A ring of 17 squares around 1/3 of a flux quantum

A B C D · ·
E ○ ○ F G H
I J ○ ○ ○ K
L M N O P Q

A flux f = 1/3 threads the hole ○, and the lettered unit squares are field-free, with Neumann walls. Bound the lowest eigenvalue λ₁ of the continuum magnetic Laplacian.

Bounds, including those on the difference between two levels, are rounded outwards (lower ones down, upper ones up). Gaps and that difference come from the printed bounds.

For an upper bound, let ψ have constant modulus, and let its phase change only across the strips from the hole to the outside: B, C, E, G, K, N, O and P of length 1; DF, IJ and JM of length 2; FGH of length 3. They cross at right angles in F, G and J, and add like resistors, to Σ1/length = 59/6, so λ₁ ≤ (2π/3)²/(17×59/6) ≤ 0.0263.

From below, split ψ into its means on the squares and a remainder, which costs at least π². That gives 1/λ₁ ≤ 1/a + 1/π², where a is the lowest level of the squares' graph Laplacian, with the phase 2π/3 on MN. Less 0.017, that matrix has these Gaussian pivots:

square | neighbours | diagonal | pivot
A | B E | 1.983 | 1.983
B | A C | 1.983 | 1.479
C | B D | 1.983 | 1.307
D | C F | 1.983 | 1.218
E | A I | 1.983 | 1.162
F | D G | 1.983 | 1.122
G | F H | 1.983 | 1.092
H | G K | 1.983 | 1.067
I | E J L | 2.983 | 2.046
J | I M | 1.983 | 1.494
K | H Q | 1.983 | 1.033
L | I M | 1.983 | 1.326
M | J L N | 2.983 | 0.976
N | M O | 1.983 | 0.958
O | N P | 1.983 | 0.939
P | O Q | 1.983 | 0.918
Q | K P | 1.983 | 0.00089

All 17 are positive, so a > 0.017 and λ₁ ≥ 0.0169. On Crouzeix–Raviart triangles of diameter h:

h | edges | Liu's bound | linear Ritz | gap/Ritz | time
1 | 118 | 0.0189 | 0.0232 | 19% | 10 ms
1/2 | 440 | 0.0199 | 0.0217 | 8.3% | 20 ms
1/4 | 1696 | 0.02039 | 0.02105 | 3.1% | 50 ms
1/8 | 6656 | 0.02057 | 0.02084 | 1.3% | 0.2 s

Given Liu's bound on a higher level, Lehmann–Goerisch with quartic elements encloses two.

f | graph bound | given | λ₁ | λ₂ | strips' bound
1/16 | 0.000603 | λ₃ ≥ 0.222 | 0.0007324 to 0.0007326 | 0.1528 to 0.1529 | 3π²/32096 ≤ 0.000923
1/8 | 0.00240 | λ₃ ≥ 0.241 | 0.002928 to 0.002929 | 0.1375 to 0.1377 | 3π²/8024 ≤ 0.00370
1/4 | 0.00962 | λ₃ ≥ 0.288 | 0.01168 to 0.01169 | 0.1037 to 0.1038 | 3π²/2006 ≤ 0.0148
1/3 | 0.0169 | λ₃ ≥ 0.321 | 0.02069 to 0.02071 | 0.08280 to 0.08282 | 8π²/3009 ≤ 0.0263
3/8 | 0.0213 | λ₃ ≥ 0.337 | 0.02611 to 0.02612 | 0.07314 to 0.07315 | 27π²/8024 ≤ 0.0333
7/16 | 0.0287 | λ₃ ≥ 0.357 | 0.03519 to 0.03520 | 0.05994 to 0.05995 | 147π²/32096 ≤ 0.0453
1/2 | 0.0339 | λ₃ ≥ 0.366 | 0.04249 to 0.04250 | 0.05127 to 0.05128 | 6π²/1003 ≤ 0.0591

At f = 1/2 they avoid crossing by 0.00877 to 0.00879, and the lower quartic state has these probabilities, in percent and uncertified:

 8.8  6.7  4.1  2.2    ·    ·
10.2    ○    ○  1.2  0.3 <0.1
11.4 11.4    ○    ○    ○  0.6
11.7 11.0  8.9  6.2  3.5  1.8